Sums of squares for the gap of a 5-state chain with a matrix-product ground state

On an infinite chain with the states |0⟩, |1⟩, |2⟩, |3⟩, |4⟩, Ω has amplitudes ⋯A(s₁)A(s₂)⋯, where
A(0) = [[1,0,0], [0,−1,0], [0,0,−2]]
A(1) = [[0,0,1], [−1,0,0], [0,−1,0]]
A(2) = [[2,0,0], [0,−1,0], [0,0,1]]
A(3) = [[1,0,0], [0,2,0], [0,0,−1]]
A(4) = [[0,1,0], [0,0,−1], [−1,0,0]]
In H = Σhᵢ, each h projects 2 adjacent sites on the kernel of their density matrix in Ω. Bound the bulk gap Δ.

All bounds are rounded outwards (lower ones down, upper ones up). The percentage width comes from the printed bounds, as does the factor after “at least”, which is rounded down.

The entries of A(s₁)A(s₂) give the 2-site states that occur in Ω:
(1,1): |00⟩ + 2|02⟩ + |03⟩ − |14⟩ + 2|20⟩ + 4|22⟩ + 2|23⟩ + |30⟩ + 2|32⟩ + |33⟩ − |41⟩
(1,2): |04⟩ − |11⟩ + 2|24⟩ + |34⟩ − |40⟩ − |42⟩ + 2|43⟩
(1,3): |01⟩ − 2|10⟩ + |12⟩ − |13⟩ + 2|21⟩ + |31⟩ − |44⟩
(2,1): |01⟩ − |10⟩ − 2|12⟩ − |13⟩ + |21⟩ − 2|31⟩ + |44⟩
(2,2): |00⟩ + |02⟩ − 2|03⟩ − |14⟩ + |20⟩ + |22⟩ − 2|23⟩ − 2|30⟩ − 2|32⟩ + 4|33⟩ + |41⟩
(2,3): |04⟩ − |11⟩ + |24⟩ − 2|34⟩ + 2|40⟩ − |42⟩ + |43⟩
(3,1): 2|04⟩ + |11⟩ − |24⟩ + |34⟩ − |40⟩ − 2|42⟩ − |43⟩
(3,2): 2|01⟩ + |10⟩ + |12⟩ − 2|13⟩ − |21⟩ + |31⟩ − |44⟩
(3,3): 4|00⟩ − 2|02⟩ + 2|03⟩ + |14⟩ − 2|20⟩ + |22⟩ − |23⟩ + 2|30⟩ − |32⟩ + |33⟩ − |41⟩
They span 9 of 25 dimensions. Products of length 2 span all 3×3 matrices and 3 sites have exactly 9 zero-energy states. So on any longer stretch those differ only by their end indices, and Ω is the infinite chain's only one. The range of h, split into the parts P that it does not mix, is the orthogonal complement, spanned by these vectors:
P₁: |02⟩ − |20⟩; |03⟩ − |30⟩; |23⟩ − |32⟩; |00⟩ − |03⟩ − |14⟩ − |33⟩; |22⟩ − |23⟩ − |33⟩ + |41⟩; |00⟩ − |20⟩ + |23⟩ − |30⟩ + |32⟩ + 2|41⟩; |02⟩ + |03⟩ − 2|14⟩ − |22⟩ − |23⟩ + |30⟩; 2|00⟩ + 2|02⟩ − |03⟩ + 2|14⟩ + |20⟩ − |22⟩ − |33⟩
P₂: |01⟩ + |13⟩; |10⟩ + |21⟩; |12⟩ − |31⟩; 2|01⟩ − |10⟩ + 5|12⟩ − |13⟩ + 4|31⟩ + 14|44⟩
P₃: |04⟩ + |42⟩; |24⟩ − |43⟩; |34⟩ + |40⟩; |04⟩ − 14|11⟩ − 4|24⟩ + 2|34⟩ − |40⟩ − 5|43⟩

The transfer map E(X) = ΣA(s)XA(s)ᵀ is [[6,1,1], [1,6,1], [1,1,6]] on X₁₁,X₂₂,X₃₃ and [[−1,−1,−1], [1,−1,1], [−1,−1,−1]] on X₁₂,X₂₃,X₃₁ (likewise transposed). From x²(x − 5)²(x − 8)(x² + 3x + 4)² = 0 its top eigenvalue is λ = 8, with left eigenvector L = diag(1, 1, 1) and right R = diag(1, 1, 1). The next in modulus is 5, so the correlation length is 2.13.

One site has density matrix [[6,0,1,1,0], [0,3,0,0,0], [1,0,6,−1,0], [1,0,−1,6,0], [0,0,0,0,3]]/24. A single mode Σₓe^(ikx)(Oₓ − ⟨O⟩)Ω is orthogonal to Ω, so Δ is at most its energy f/S, where f and S are the Fourier sums over all x of ⟨O₀†HOₓ⟩ and of the connected Cₓ = ⟨O₀†Oₓ⟩. The 9 best distinct bounds from the |s⟩⟨t|, with k the best multiple of π/2 or π/3 for each O:
O | ⟨O⟩ | C₀, C₁, C₂ | f | k | S | Δ ≤
|0⟩⟨0| | 1/4 | 3/16, 1/32, 5/256 | 0.257 + 0.00658 cos k | 0 | 17/48 | 0.745
|0⟩⟨2| | 1/24 | 143/576, 13/288, 65/2304 | 0.34332 − 0.0010111 cos k | 0 | 845/1728 | 0.701
|1⟩⟨1| | 1/8 | 7/64, 0, 0 | 0.15428 − 0.062307 cos k | 0 | 7/64 | 0.841
|1⟩⟨2| | 0 | 1/4, −1/192, 1/768 | 0.309 + 0.0268 cos k | π | 553/2112 | 1.08
|2⟩⟨0| | 1/24 | 143/576, 13/288, 65/2304 | 0.3454 − 0.003852 cos k | 0 | 845/1728 | 0.699
|2⟩⟨2| | 1/4 | 3/16, 1/32, 5/256 | 0.260 + 0.00436 cos k | 0 | 17/48 | 0.747
|2⟩⟨3| | −1/24 | 143/576, 13/288, 65/2304 | 0.3466 − 0.002605 cos k | 0 | 845/1728 | 0.704
|3⟩⟨0| | 1/24 | 143/576, 13/288, 65/2304 | 0.346 − 0.00269 cos k | 0 | 845/1728 | 0.703
|3⟩⟨3| | 1/4 | 3/16, 1/32, 5/256 | 0.259 + 0.00365 cos k | 0 | 17/48 | 0.742
Optimizing a plane wave of one tensor B that replaces the A's on 1, 2, 3 sites (36, 180, 900 parameters, 6 s) gives Δ ≤ 0.0970, 0.0942, 0.0936 at k = 0.

Lower bounds. Let εₘ be the least nonzero level of m consecutive terms with open ends. Terms more than 1 apart commute, so their products are ≥ 0, and ‖h‖ ≤ 1. Squaring the block and adding its translates, as Knabe did, then gives Δ ≥ (mεₘ − 1)/(m − 1), which no length below makes positive. More flexibly, a semidefinite program makes Σᵢⱼhᵢhⱼ/(m − |i − j|) − γΣhᵢ/m + Y⊗1 − 1⊗Y ≥ 0 on the block, where Y acts on the excited states of m − 1 terms, within each class of strings that they connect. Over all translates Y cancels and only distant products are missing, so H² ≥ γH and Δ ≥ γ.
m | largest matrix | εₘ ≥ | unknowns in Y | γ | seconds
2 | 47 | 0.2947 | 56 | fails (≈ −0.22) | 0.09
3 | 219 | 0.2722 | 2322 | 0.0617 | 8

What mattered at m = 3. Each version of that inequality is limited by a worst block state (uncertified), whose products at distance 0, 1, … add up to about the best γ, in units of its energy. With Y = 0 it has 24, 52, 24% of its energy on successive terms (averaged over degenerate states), whereas Y forces equal shares.
version | % of its energy in the leading parts of h | products by distance | γ
Y = 0 | P₁: 37.0, P₂: 31.5, P₃: 31.5 | 1.000, −1.099, 0.031 | none
no products beyond distance 1 | P₁: 60, P₂: 20, P₃: 20 | 1.000, −1.071 | none
full | P₁: 34, P₂: 33, P₃: 33 | 1.0000, −0.9542, 0.0159 | 0.0617
The best trial state puts 22, 39, 39% of its energy in P₁, P₂, P₃.

So 0.0617 ≤ Δ ≤ 0.0936, a width of 34% of the upper bound. The level ε₃ exceeds Δ by a factor of at least 2.9. A ring of 6 sites has gap 0.0850 (uncertified).